Where Temple's bound loses for ¹Σ⁺, ³Σ⁺ and ³Π in two electrons on charges 5/2 and 3/2 at R = 2.5 bohr

Two electrons move in the continuum around fixed point charges: X(1) and X(2) are a distance R apart, where R = 2.5. In atomic units Ĥ = h₁ + h₂ + 1/r₁₂, with h = −∇²/2 − (5/2)/r_X(1) − (3/2)/r_X(2). Energies omit the Coulomb energy among the centres, (15/4)/2.5 = 1.5. The point group is C∞v, of whose rotations about the z axis only multiples of 45° are used to sort the states. In each of the sectors ¹Σ⁺ (totally symmetric), ³Σ⁺ and ³Π (transforming like x), the levels are E₀ ≤ E₁ ≤ …, with each multiplet counted once. How is a trial function's residual spread over kinetic energy, and what does weighting it gain?

Bounds are rounded outwards (lower ones and ρ down, upper ones up), and gaps and percentages come from the printed numbers. Gaps, w and w·m are rounded up, and shares of ‖r‖² down.

Certified lower bounds on the levels of h include −3.732 (1σ), −2.149 (2σ), −1.345 (1π), −1.220 (3σ), −1.190 (4σ), −0.905 (2π) and −0.680 (3π). Their sums bound the levels of Ĥ, as the repulsion is positive. Bazley's projection, 1/r₁₂ ≥ (Q r₁₂ Q)⁻¹ with Q spanned by the pairs of 36 orbitals, restores part of it:

sector | some low configurations without repulsion | Bazley's E₀ ≥ | Bazley's E₁ ≥
¹Σ⁺ | (1σ)² −7.464, 1σ 2σ −5.881, 1σ 3σ −4.952 | −6.176 | −5.428
³Σ⁺ | 1σ 2σ −5.881, 1σ 3σ −4.952, 1σ 4σ −4.922 | −5.457 | −4.486
³Π | 1σ 1π −5.077, 1σ 2π −4.637, 1σ 3π −4.412 | −4.571 | −4.272

For a normalized ψ of K symmetrized correlated Gaussians, λ = ⟨Ĥ⟩ is an upper bound and r = (Ĥ − λ)ψ is the residual. If λ < ρ ≤ E₁, then (Ĥ − E₀)(Ĥ − ρ) ≥ 0, which gives Temple's E₀ ≥ λ − ‖r‖²/(ρ − λ). Even with half its kinetic energy, h is certified to stay above −7.5. So with T the electrons' kinetic energy and any s > 0, Ĥ + c ≥ (T + s)/2 for c = 15 + s/2. Dividing the product by Ĥ + c discounts the residual's short wavelengths, and gives the weighted bound E₀ ≥ λ − μ(ρ + c)/(ρ − λ) for a certified μ ≥ 2⟨r|(T + s)⁻¹|r⟩. Both norms are rounded up far enough to cover the rounding of λ.

Both norms come from m(t) = ⟨r|exp(−tT)|r⟩, in which kinetic energies above about 1/t are damped: ‖r‖² = m(0), and μ must be at least 2∫exp(−st)m(t)dt over t > 0. That integrand is convex, so trapezoids overestimate it, and any μ ≥ Σ w·m will do. The weight w is exp(−st) times the lengths of the intervals beside t, with 2/s for the unbounded one. Each sector's first table has m for several bases, and that sum for the largest, all rounded up. Its second compares some smaller bases' gaps with their error, estimated by the height δ of their λ above the best one.

¹Σ⁺ has ρ = −5.428, s = 5 and c = 17.5:

t | m, K = 16 | m, K = 64 | m, K = 256 | w | w·m
0 | 3.75 | 0.534 | 0.135 | 2.00×10⁻⁷ | 2.70×10⁻⁸
2×10⁻⁷ | not computed | not computed | 0.0220 | 1.00×10⁻⁶ | 2.20×10⁻⁸
1×10⁻⁶ | not computed | not computed | 0.00341 | 4.80×10⁻⁶ | 1.64×10⁻⁸
5×10⁻⁶ | not computed | 0.0767 | 0.000542 | 1.90×10⁻⁵ | 1.03×10⁻⁸
2×10⁻⁵ | not computed | 0.0314 | 0.000179 | 9.50×10⁻⁵ | 1.71×10⁻⁸
0.0001 | 1.07 | 0.00989 | 6.01×10⁻⁵ | 0.000480 | 2.89×10⁻⁸
0.0005 | 0.351 | 0.00260 | 2.23×10⁻⁵ | 0.00190 | 4.24×10⁻⁸
0.002 | 0.130 | 0.000798 | 9.76×10⁻⁶ | 0.00941 | 9.19×10⁻⁸
0.01 | 0.0268 | 0.000180 | 2.85×10⁻⁶ | 0.0457 | 1.31×10⁻⁷
0.05 | 0.00543 | 3.47×10⁻⁵ | 4.40×10⁻⁷ | 0.148 | 6.52×10⁻⁸
0.2 | 0.00119 | 5.25×10⁻⁶ | 5.66×10⁻⁸ | 0.203 | 1.15×10⁻⁸

The sum is at most 4.64×10⁻⁷. With μ = 4.64×10⁻⁷ and λ = −6.06637067 the gap is 4.64×10⁻⁷·12.072/0.63837067 ≤ 0.00000878, against Temple's 0.135/0.63837067 ≤ 0.212. So E₀ ∈ [−6.06637945, −6.06637067].

K | λ | δ | ‖r‖² | μ | Temple gap/δ | weighted gap/δ
1 | −5.524 | 0.542 | 18.6 | 0.833 | 357 | 193
2 | −5.918 | 0.148 | 16.6 | 0.267 | 229 | 44
4 | −6.022 | 0.0444 | 10.9 | 0.0765 | 413 | 35
8 | −6.053 | 0.0134 | 6.32 | 0.0229 | 755 | 33
16 | −6.0640 | 0.00237 | 3.75 | 0.00505 | 2488 | 40

³Σ⁺ has ρ = −4.486, s = 5 and c = 17.5:

t | m, K = 16 | m, K = 64 | m, K = 256 | w | w·m
0 | 3.20 | 0.534 | 0.121 | 1.00×10⁻⁶ | 1.21×10⁻⁷
1×10⁻⁶ | not computed | not computed | 0.00455 | 5.00×10⁻⁶ | 2.28×10⁻⁸
5×10⁻⁶ | not computed | 0.115 | 0.000815 | 1.90×10⁻⁵ | 1.55×10⁻⁸
2×10⁻⁵ | not computed | 0.0354 | 0.000285 | 9.50×10⁻⁵ | 2.71×10⁻⁸
0.0001 | 1.10 | 0.00919 | 0.000109 | 0.000480 | 5.24×10⁻⁸
0.0005 | 0.341 | 0.00249 | 4.16×10⁻⁵ | 0.00190 | 7.91×10⁻⁸
0.002 | 0.108 | 0.000924 | 1.63×10⁻⁵ | 0.00941 | 1.54×10⁻⁷
0.01 | 0.0295 | 0.000288 | 4.74×10⁻⁶ | 0.0457 | 2.17×10⁻⁷
0.05 | 0.00682 | 7.18×10⁻⁵ | 9.24×10⁻⁷ | 0.148 | 1.37×10⁻⁷
0.2 | 0.00128 | 1.20×10⁻⁵ | 1.22×10⁻⁷ | 0.203 | 2.48×10⁻⁸

The sum is at most 8.51×10⁻⁷. With μ = 8.51×10⁻⁷ and λ = −5.4473238 the gap is 8.51×10⁻⁷·13.014/0.9613238 ≤ 0.0000116, against Temple's 0.121/0.9613238 ≤ 0.126. So E₀ ∈ [−5.4473354, −5.4473238].

K | λ | δ | ‖r‖² | μ | Temple gap/δ | weighted gap/δ
4 | −5.381 | 0.0663 | 9.42 | 0.105 | 159 | 23
8 | −5.431 | 0.0163 | 5.97 | 0.0264 | 388 | 22
16 | −5.4446 | 0.00272 | 3.20 | 0.00514 | 1227 | 26
32 | −5.44704 | 0.000284 | 1.24 | 0.000592 | 4543 | 28
64 | −5.447299 | 2.48×10⁻⁵ | 0.534 | 5.24×10⁻⁵ | 22399 | 29

³Π has ρ = −4.272, s = 5 and c = 17.5 (its Gaussians also reach ³Φ, which Bazley's bound puts above −4.127):

t | m, K = 16 | m, K = 64 | m, K = 256 | w | w·m
0 | 2.25 | 0.536 | 0.187 | 1.00×10⁻⁶ | 1.87×10⁻⁷
1×10⁻⁶ | not computed | not computed | 0.0291 | 5.00×10⁻⁶ | 1.46×10⁻⁷
5×10⁻⁶ | not computed | not computed | 0.00654 | 1.90×10⁻⁵ | 1.25×10⁻⁷
2×10⁻⁵ | not computed | 0.0503 | 0.00239 | 9.50×10⁻⁵ | 2.28×10⁻⁷
0.0001 | 0.577 | 0.0171 | 0.000733 | 0.000480 | 3.52×10⁻⁷
0.0005 | 0.201 | 0.00432 | 0.000249 | 0.00190 | 4.74×10⁻⁷
0.002 | 0.0908 | 0.00168 | 9.88×10⁻⁵ | 0.00941 | 9.30×10⁻⁷
0.01 | 0.0241 | 0.000526 | 3.32×10⁻⁵ | 0.0457 | 1.52×10⁻⁶
0.05 | 0.00619 | 0.000136 | 8.36×10⁻⁶ | 0.148 | 1.24×10⁻⁶
0.2 | 0.00146 | 2.63×10⁻⁵ | 1.79×10⁻⁶ | 0.203 | 3.64×10⁻⁷

The sum is at most 5.57×10⁻⁶. With μ = 5.57×10⁻⁶ and λ = −4.559699 the gap is 5.57×10⁻⁶·13.228/0.287699 ≤ 0.000257, against Temple's 0.187/0.287699 ≤ 0.650. So E₀ ∈ [−4.559956, −4.559699].

K | λ | δ | ‖r‖² | μ | Temple gap/δ | weighted gap/δ
2 | −4.425 | 0.135 | 11.1 | 0.200 | 537 | 128
4 | −4.512 | 0.0477 | 7.89 | 0.0583 | 689 | 67
8 | −4.547 | 0.0127 | 4.06 | 0.0163 | 1162 | 62

At most 2.72 m(t) of ‖r‖² can lie at kinetic energies T < 1/t, so the rest lies higher. That share is shown for the largest basis, using a lower bound on its ‖r‖². The table also gives the factors by which the error and the two norms fall as K grows, and the enclosure's width relative to the ionization energy (the ion's ground energy, from a separate trial function, less this level's upper bound: −3.729 + 6.066 = 2.337 for ¹Σ⁺, −3.729 + 5.447 = 1.718 for ³Σ⁺, −3.729 + 4.559 = 0.830 for ³Π).

sector | share of ‖r‖² | K | δ falls by | μ by | ‖r‖² by | width | seconds for the largest basis
¹Σ⁺ | 1 − 2.72·0.00341/0.134 ≥ 93% at T > 1000000 | 4 → 16 | 19 | 15 | 2.9 | 0.00038% | 35
³Σ⁺ | 1 − 2.72·0.00455/0.120 ≥ 89% at T > 1000000 | 16 → 64 | 110 | 98 | 6.0 | 0.00068% | 30
³Π | 1 − 2.72·0.00654/0.186 ≥ 90% at T > 200000 | 2 → 8 | 11 | 12 | 2.7 | 0.031% | 57